Four bosons on a ring with a sideways force

Four bosons (ħ = m = 1) move in the continuum on a ring of circumference 12, with −6 ≤ x ≤ 6, in the potential v(x) = −0.5 cos(πx/6). They have the Gaussian repulsion w(r) = exp(−r²) along the chord r = (12/π)|sin(πΔx/12)|. E is the lowest level without flux. What does a flux Φ of half a quantum do?

Bounds, including those on one-particle levels, are rounded outwards (lower ones down, upper ones up). Gaps come from the printed numbers.

The lowest one-particle levels are:
Φ | orbital | free wavenumber | energy to first order in v | certified at least
0 | 1 | 0 | 0 + 0 | −0.324
0 | 2, 3 | ±(1/6)π | 0.137 + 0 ± 0 | 0.008, 0.278
0 | 4, 5 | ±(1/3)π | 0.548 + 0 ± 0 | 0.585, 0.639
½ | 1, 2 | ±(1/12)π | 0.034 + 0 ± 0.250 | −0.324, 0.006
Dropping w gives E ≥ −4 × 0.324 = −1.296.

A preliminary trial state gives E ≤ 0.1. Bazley's inequality w ≥ P[P(w + c)⁻¹P]⁻¹P − c holds for any projection P and shift c > 0. If P keeps the orbital products with energy under the cutoff 0.1 + 6c, all others stay at or above 0.1, and a finite matrix gives the bound. Projected singly, the pairs in the orbitals (1,1,1,1), even or odd under exchange, would trade means for harmonic means:
pair | number | ⟨w⟩ | 1/⟨1/(w + 0.1)⟩ − 0.1
(1,1) even | 6 | 0.384 | 0.132
First order is about −1.296 + 6 × 0.384 ≈ 1.008. The cutoff 0.7 keeps 32 states and gives −0.178. The best trial state's main configurations in the first eight orbitals have these uncertified weights.
orbitals | energy | in that matrix's lowest state | in the best trial state
(1,1,1,3) | −3 × 0.324 + 0.278 = −0.694 | 0.4474 | 0.4651
(1,1,1,1) | −4 × 0.324 = −1.296 | 0.3737 | 0.2631
(1,1,2,2) | −2 × 0.324 + 2 × 0.008 = −0.632 | 0.1134 | 0.0966
(1,1,3,3) | −2 × 0.324 + 2 × 0.278 = −0.092 | 0.0263 | 0.0771
(1,2,2,3) | −0.324 + 2 × 0.008 + 0.278 = −0.030 | 0.0096 | 0.0192
(1,1,4,4) | −2 × 0.324 + 2 × 0.585 = 0.522 | 0.0057 | 0.0103
(1,1,2,4) | −2 × 0.324 + 0.008 + 0.585 = −0.055 | 0.0039 | 0.0099
all others | – | 0.0200 | 0.0587

Rayleigh–Ritz gives upper bounds, and gaps are relative to w's effect, 1.37.
c | cutoff | states | lower | upper | gap | time
0.1 | 0.7 | 32 | −0.18 | 0.12 | 22% | 60 ms
0.3 | 1.9 | 101 | 0.022 | 0.090 | 5.0% | 80 ms
0.7 | 4.3 | 357 | 0.0697 | 0.0784 | 0.64% | 0.17 s
1.5 | 9.1 | 1368 | 0.07650 | 0.07666 | 0.012% | 1.7 s
So 0.07650 ≤ E ≤ 0.07666. The trial state has ⟨Σw⟩ ≈ 0.768 and largest natural occupations 3.469, 0.313, 0.149, 0.039.

The same method encloses the other state.
state | bound without w | main orbitals and weight | lower | upper | minus E
lowest level at Φ = ½ | −1.296 | (1,1,1,3), 42% | 0.10782 | 0.10800 | [0.03116, 0.03150]
The flux raises the ground state by between 0.03116 and 0.03150.

Other repulsions give:
w | ground state at Φ = 0 | at Φ = ½ | shift
0.1 exp(−r²) | [−1.07792, −1.07766] | [−1.07720, −1.07703] | [0.00046, 0.00089]
0.25 exp(−r²) | [−0.79573, −0.79512] | [−0.79391, −0.79332] | [0.00121, 0.00241]
0.5 exp(−r²) | [−0.4242, −0.4226] | [−0.4174, −0.4160] | [0.0052, 0.0082]
1.5 exp(−r²) | [0.3812, 0.3869] | [0.4474, 0.4543] | [0.0605, 0.0731]